Four estimates tested against bounds for the spin-3/2 XXZ model on two triangles that share a side

The bonds ⟨ij⟩ are 1–2, 1–3, 2–3, 2–4, 3–4. H = Σ J [Δ SᵢᶻSⱼᶻ − SᵢˣSⱼˣ − SᵢʸSⱼʸ], in the sector whose total Sᶻ is N below its maximum. On which side of the lowest eigenvalue E₀ do the usual estimates from three moments of a state φ fall?
  (a) N = 6; J = 4; Δ = −2; φ is built from a configuration of lowest energy
  (b) N = 6; J = 4; Δ = 0; φ is built from a configuration of lowest energy

Bounds are rounded outwards (lower ones down, upper ones up), while estimates and Ritz values are rounded to the nearest. Percentages come from the rounded numbers as printed.

(a) Label each site by its number m of steps down from Sᶻ = 3/2, and write each coefficient as ψ times the root of the product of the binomial coefficients C(3, m). No off-diagonal element is positive, so by Perron–Frobenius some ground state is nonnegative and has every symmetry. Up to the site permutations (1 4) and (2 3), and flipping all spins, the amplitudes (with their weights) are ψ₁ on 3300 (4), ψ₂ on 3210 (36), ψ₃ on 3201 (72), ψ₄ on 3111 (108), ψ₅ on 3102 (72), ψ₆ on 3003 (2), ψ₇ on 2301 (36), ψ₈ on 2211 (324), ψ₉ on 2202 (108), ψ₁₀ on 2112 (162). The weight w counts the configurations that share an amplitude, times that product. H is symmetric for the squared norm Σ wψ², and ⟨H⟩ = Σ wψ(Hψ)/Σ wψ². On the amplitudes, H acts as
  (Hψ)₁ = 18ψ₁ − 18ψ₂ − 36ψ₃
  (Hψ)₂ = −2ψ₁ − 6ψ₂ − 12ψ₃ − 24ψ₄
  (Hψ)₃ = −2ψ₁ − 6ψ₂ + 14ψ₃ − 12ψ₄ − 8ψ₅ − 6ψ₇ − 18ψ₈
  (Hψ)₄ = −8ψ₂ − 8ψ₃ + 6ψ₄ − 8ψ₅ − 24ψ₈
  (Hψ)₅ = −8ψ₃ − 12ψ₄ + 20ψ₅ − 2ψ₆ − 12ψ₉ − 18ψ₁₀
  (Hψ)₆ = −72ψ₅ + 54ψ₆
  (Hψ)₇ = −12ψ₃ + 18ψ₇ − 18ψ₈ − 24ψ₉
  (Hψ)₈ = −4ψ₃ − 8ψ₄ − 2ψ₇ − 6ψ₈ − 8ψ₉ − 16ψ₁₀
  (Hψ)₉ = −8ψ₅ − 8ψ₇ − 24ψ₈ + 14ψ₉ − 12ψ₁₀
  (Hψ)₁₀ = −8ψ₅ − 32ψ₈ − 8ψ₉ + 6ψ₁₀

φ = (0, 1, 0, 0, 0, 0, 0, 0, 0, 0) has Hφ = (−18, −6, −6, −8, 0, 0, 0, 0, 0, 0) and H²φ = (0, 336, 84, 48, 144, 0, 72, 88, 0, 0). Its means of H, H² and H³ are −216/36, 12096/36, −150336/36, so its energy is η = −6, with variance σ² = 300 and third central moment κ = 1440. In the span of φ and Hφ, the Ritz values are η + y ± √(y² + σ²) with y = κ/(2σ²), here −18/5 ± √(144/25 + 300) ≈ −21.086, 13.886, and φ's squared overlap with the lower state is p = [1 + y/√(y² + σ²)]/2 ≈ 0.569.

For any positive ψ, the lowest level is a weighted average of the entry-by-entry ratios Hψ/ψ, as the overlap of ψ with that nonnegative ground state shows. So the least ratio is a lower bound (Barta), while ⟨H⟩ is an upper bound. ψ = (41, 49, 43, 47, 38, 29, 41, 49, 43, 47) gives Hψ = (−1692, −2020, −1770, −1934, −1568, −1170, −1692, −2020, −1770, −1934), with ratios of about −41.27, −41.22, −41.16, −41.15, −41.26, −40.34, −41.27, −41.22, −41.16, −41.15. The least gives E₀ ≥ −1692/41 ≥ −41.2683, and ⟨H⟩ = (−277488 − 3563280 − 5479920 − 9816984 − 4290048 − 67860 − 2497392 − 32069520 − 8219880 − 14725476)/(6724 + 86436 + 133128 + 238572 + 103968 + 1682 + 60516 + 777924 + 199692 + 357858) ≤ −41.1939.

Hence −41.2683 ≤ E₀ ≤ −41.1939, a gap of 0.17% of the trial energy's depth below the best unsymmetrized configuration (at 2). Numerically (uncertified) E₀ ≈ −41.19395, so the lower bound has over 99% of the slack.

Set against that enclosure, the estimates from φ (with the Ritz values and p unrounded) are
  Weinstein, η − σ: −23.321, above E₀
  Temple, η − σ²/(β − η) with the upper Ritz value for β: −21.086, above E₀
  Davidson, which multiplies the lower Ritz value's gain on η by 2 − p: −27.594, above E₀
  connected moments, η − σ⁴/κ: −68.500, below E₀
Temple's formula has returned the lower Ritz value, an upper bound: it needs a β that is at most the second level. Weinstein's interval η ± σ always holds some level, but here not the lowest.

(b) Now
  (Hψ)₁ = −18ψ₂ − 36ψ₃
  (Hψ)₂ = −2ψ₁ − 8ψ₂ − 12ψ₃ − 24ψ₄
  (Hψ)₃ = −2ψ₁ − 6ψ₂ − 12ψ₄ − 8ψ₅ − 6ψ₇ − 18ψ₈
  (Hψ)₄ = −8ψ₂ − 8ψ₃ − 8ψ₅ − 24ψ₈
  (Hψ)₅ = −8ψ₃ − 12ψ₄ − 6ψ₅ − 2ψ₆ − 12ψ₉ − 18ψ₁₀
  (Hψ)₆ = −72ψ₅
  (Hψ)₇ = −12ψ₃ − 18ψ₈ − 24ψ₉
  (Hψ)₈ = −4ψ₃ − 8ψ₄ − 2ψ₇ − 8ψ₈ − 8ψ₉ − 16ψ₁₀
  (Hψ)₉ = −8ψ₅ − 8ψ₇ − 24ψ₈ − 12ψ₁₀
  (Hψ)₁₀ = −8ψ₅ − 32ψ₈ − 8ψ₉

φ = (1, 0, 0, 0, 0, 0, 0, 0, 0, 0) has Hφ = (0, −2, −2, 0, 0, 0, 0, 0, 0, 0) and H²φ = (108, 40, 12, 32, 16, 0, 24, 8, 0, 0). Its means of H, H² and H³ are 0/4, 432/4, −4608/4, so η = 0, with σ² = 108 and κ = −1152. The Ritz values are −16/3 ± √(256/9 + 108) ≈ −17.014, 6.348, and p ≈ 0.272.

ψ = (24, 20, 23, 21, 27, 40, 24, 20, 23, 21) gives Hψ = (−1188, −988, −1140, −1040, −1332, −1944, −1188, −988, −1140, −1040), with ratios of about −49.5, −49.4, −49.57, −49.52, −49.33, −48.6, −49.5, −49.4, −49.57, −49.52. The least gives E₀ ≥ −1140/23 ≥ −49.5653, and ⟨H⟩ = (−114048 − 711360 − 1887840 − 2358720 − 2589408 − 155520 − 1026432 − 6402240 − 2831760 − 3538080)/(2304 + 14400 + 38088 + 47628 + 52488 + 3200 + 20736 + 129600 + 57132 + 71442) ≤ −49.4611.

Hence −49.5653 ≤ E₀ ≤ −49.4611, a gap of 0.21% of the trial energy's depth below the best unsymmetrized configuration (at 0). Numerically E₀ ≈ −49.4614, so the lower bound has over 99% of the slack.

Set against that enclosure, the estimates from φ (with the Ritz values and p unrounded) are
  Weinstein: −10.392, above E₀
  Temple: −17.014, above E₀
  Davidson: −29.406, above E₀
  connected moments: 10.125, above E₀